Ground-state bootstrap of a soft mode with three components

On the whole of ℝ³, with ħ = 1, H = ½(p_x² + p_y² + p_z²) + V and
  V = 0.5(x² + y² + z²) − 0.5(x² + y² + z²)² + 3(x²y² + x²z² + y²z²) + 0.1(x² + y² + z²)³ + 3(x + y + z).
Bound the ground energy E₀ on both sides.

Bounds, including derived ones, are rounded outwards (lower ones down, upper ones up). Widths and growth factors come from the printed numbers, and keep two significant digits.

Expanded, V = 0.1x⁶ + 0.3x⁴y² + 0.3x⁴z² + 0.3x²y⁴ + 0.6x²y²z² + 0.3x²z⁴ + 0.1y⁶ + 0.3y⁴z² + 0.3y²z⁴ + 0.1z⁶ − 0.5x⁴ + 2x²y² + 2x²z² − 0.5y⁴ + 2y²z² − 0.5z⁴ + 0.5x² + 0.5y² + 0.5z² + 3x + 3y + 3z. The ground state is invariant under (y, z) → (z, y) and (x, y) → (y, x). The partial derivatives of V are
  V_x = 0.6x⁵ + 1.2x³y² + 1.2x³z² + 0.6xy⁴ + 1.2xy²z² + 0.6xz⁴ − 2x³ + 4xy² + 4xz² + x + 3
  V_y = 0.6x⁴y + 1.2x²y³ + 1.2x²yz² + 0.6y⁵ + 1.2y³z² + 0.6yz⁴ + 4x²y − 2y³ + 4yz² + y + 3
  V_z = 0.6x⁴z + 1.2x²y²z + 1.2x²z³ + 0.6y⁴z + 1.2y²z³ + 0.6z⁵ + 4x²z + 4y²z − 2z³ + z + 3
Stationarity, ⟨[H, O]⟩ = 0, gives
  O = xp_x: ⟨p_x²⟩ = 0.6⟨x⁶⟩ + 1.2⟨x⁴y²⟩ + 1.2⟨x⁴z²⟩ + 0.6⟨x²y⁴⟩ + 1.2⟨x²y²z²⟩ + 0.6⟨x²z⁴⟩ − 2⟨x⁴⟩ + 4⟨x²y²⟩ + 4⟨x²z²⟩ + ⟨x²⟩ + 3⟨x⟩
  O = p_x: 0.6⟨x⁵⟩ + 1.2⟨x³y²⟩ + 1.2⟨x³z²⟩ + 0.6⟨xy⁴⟩ + 1.2⟨xy²z²⟩ + 0.6⟨xz⁴⟩ − 2⟨x³⟩ + 4⟨xy²⟩ + 4⟨xz²⟩ + ⟨x⟩ + 3 = 0
So E₀ = ⟨ε⟩, with ε = 0.4x⁶ + 1.2x⁴y² + 1.2x⁴z² + 1.2x²y⁴ + 2.4x²y²z² + 1.2x²z⁴ + 0.4y⁶ + 1.2y⁴z² + 1.2y²z⁴ + 0.4z⁶ − 1.5x⁴ + 6x²y² + 6x²z² − 1.5y⁴ + 6y²z² − 1.5z⁴ + x² + y² + z² + 4.5x + 4.5y + 4.5z.

Every state has ⟨O†O⟩ ≥ 0, and the ground state also has ⟨O†[H, O]⟩ ≥ 0, as O cannot lower its energy.

Give weight 1 to x, y and z and weight 3 to each momentum. Both conditions, for all O up to a total weight, and stationarity, for products of two such O, form a semidefinite program in the moments. Its least and greatest ⟨H⟩ bound E₀, and its duals are checked exactly. The width between the bounds is relative to the zero-point energy, E₀ − min V ≈ 4.78.

constraints | free moments | lower | upper | width | seconds
⟨V⟩ with position moments only | 22 | −6.1012 | none | — | 0.03
weight 3, without ⟨O†[H, O]⟩ ≥ 0 | 21 | −1.87 | none | — | 0.04
weight 3 (23 operators) | 28 | −1.87 | 2.06 | 0.82 | 0.08
weight 4 (47 operators) | 62 | −1.340 | −1.01 | 0.069 | 0.6
weight 5 (86 operators) | 114 | −1.3218 | −1.232 | 0.019 | 4
weight 6 (150 operators) | 183 | −1.317113 | −1.31613 | 2.1×10⁻⁴ | 33

Trial states give E₀ ≤ −0.80 (Hartree product) and E₀ ≤ −1.317082 (24 oscillator states a variable). The bootstrap's upper bound passes the first at weight 4.

With constraints left out at weight 4, each bound's distance from the opposite end of the best interval, [−1.317113, −1.317082], grows by the factor in brackets:

restriction | lower | upper
no O above weight 3 mixes variables | −1.58 (×11) | 1.44 (×9.0)
no O above weight 3 mixes three variables | −1.348 (×1.3) | −0.91 (×1.3)
⟨O†O⟩ only without momenta | −5.17 (×170) | 0.53 (×6.0)
⟨O†[H, O]⟩ ≥ 0 only to weight 3, stationarity kept | −1.387 (×3.1) | −0.93 (×1.3)
⟨O†O⟩ only to weight 3 | −1.83 (×22) | 1.52 (×9.2)

The same constraints bound other means. The further columns are uncertified.

mean of | certified at weight 4 | a loose optimum at weight 3, without ⟨O†[H, O]⟩ ≥ 0 | Hartree product state
x | [−0.590, −0.567] | −0.62 | −0.52
x² | [0.58, 0.74] | 0.90 | 0.48
xy | [0.219, 0.267] | 0.18 | 0.28
x⁴ | [0.91, 1.59] | 2.34 | 0.52
p_x² | [1.20, 1.49] | 1.32 | 1.23

The covariance of x and y is in [−0.130, −0.054], so they are anticorrelated. The variance of x is at least 0.231, so the dipole sum rule makes its polarizability at least 4 × 0.231² ≥ 0.213. The harmonic approximation min V + ½Σω, with min V ≈ −6.101 and ω ≈ 3.67, 4.71, 5.14, gives 0.659, which is provably too high.